Certified correlations of the spin-(5/2, 3/2, ½) Heisenberg chain with pendant triangles

Each cell n ∈ ℤ has spins aₙ, bₙ and cₙ of lengths 5/2, 3/2 and ½ (ħ = 1), and

H = Σₙ [aₙ·aₙ₊₁ − aₙ·bₙ − aₙ·cₙ + 0.25 bₙ·cₙ].

Bound the mean of O = aₙ·aₙ₊₁, averaged over n, in every ground state, and then other correlations.

Bounds, including those on probabilities, are rounded outwards (lower ones down, upper ones up). Widths and probabilities come from the printed bounds.

The spectrum of O runs from −8.75 to 6.25. A matrix-product state of bond dimension χ = 48 has energy at most U = −11.7174 per cell. A ground state of H is a trial state for H + tΣₙO, so if that operator's energy is at least L(t), then t⟨O⟩ ≥ L(t) − U.

For t = −1, that operator is the sum of the translates of

K = −a₁·b₁ − a₁·c₁ + 0.25 b₁·c₁.

The cluster also holds a₂, which this operator leaves free but the sectors count. The lowest sectors of K begin at −4.8125 for total spin 2, −4.8125 for 3, −4.8125 for 4, −4.8125 for 5, −4.8125 for 6 and −4.8125 for 7. So ⟨O⟩ ≤ (−4.8125 + 11.7174)/(−1) ≤ −6.904.

Averaged over translations, any state's density matrix on the consecutive sites c₁, a₂, b₂, c₂, a₃, b₃, c₃ (written c₁…c₃) has equal marginals on its first and last four spins. Minimizing the energy over all such matrices, at round values of t picked with hindsight from the optimization below, gives:

t | L(t) | ⟨O⟩
−2 | −11.063 | ≤ −0.327
−1 | −4.813 | ≤ −6.904
−0.5 | −8.658 | ≤ −6.118
2 | −29.039 | ≥ −8.661
5 | −54.386 | ≥ −8.534
10 | −97.393 | ≥ −8.568

With t optimized for each side, and shown rounded, the interval closes as follows. Each row rests on separate certificates, which are not printed. Widths are fractions of the operator's spectral range.

best cluster tried of each length, by L(0) | L(0) | best t (lower, upper) | ⟨O⟩ | width | time
a₁…a₂ | −12.689 | 5.6, −1.0 | −8.549 to −6.904 | 11% | 0.7 s
c₁…a₃ | −12.689 | 5.6, −1.0 | −8.549 to −6.904 | 11% | 0.2 s
a₁…c₂ | −12.689 | 5.58, −1.0 | −8.549 to −6.904 | 11% | 0.6 s
c₁…c₃ | −12.624 | 5.09, −1.0 | −8.534 to −6.904 | 11% | 2 s

Without any U, c₁…c₃ allows −8.75 to 6.25; with U = −11.062 (χ = 1), −8.632 to −6.249; with U = −11.574 (χ = 2), −8.560 to −6.761.

The same method bounds other means. The last two columns, from the density matrix that gives L(0) and from the trial state, are uncertified.

operator | spectral range | proved on c₁…c₃ | width | at L(0) | trial state
aₙ·aₙ₊₁ | 15 | −8.534 to −6.904 | 11% | −8.017 | −6.991
aₙ·bₙ | 9 | 2.376 to 3.75 | 15% | 3.611 | 3.686
aₙ·cₙ | 3 | −0.069 to 1.25 | 44% | 1.183 | 1.229
bₙ·cₙ | 2 | −0.369 to 0.75 | 56% | 0.748 | 0.750
(aₙ·bₙ)² | 27.5 | 9.958 to 15.038 | 18% | 13.600 | 13.843
cₙ·aₙ₊₁ | 3 | −1.741 to 0.147 | 63% | −1.309 | −1.289
bₙ·aₙ₊₁ | 9 | −4.945 to −2.280 | 30% | −4.093 | −3.868
cₙ·bₙ₊₁ | 2 | −1.25 to 0.254 | 75% | −0.951 | −0.818
bₙ·bₙ₊₁ | 6 | −3.580 to 0.091 | 61% | −2.862 | −2.454

These averages over n have consequences. The spins aₙ and aₙ₊₁ are entangled for at least some n, as −6.904 < −6.25, the limit for separable states. The spins aₙ and cₙ add up to 2 with mean probability 0.0 to 44.0%. The spins bₙ and cₙ add up to 1 with mean probability 0.0 to 56.0%. The signs of ⟨aₙ·cₙ⟩, ⟨bₙ·cₙ⟩, ⟨cₙ·aₙ₊₁⟩, ⟨cₙ·bₙ₊₁⟩ and ⟨bₙ·bₙ₊₁⟩ stay open.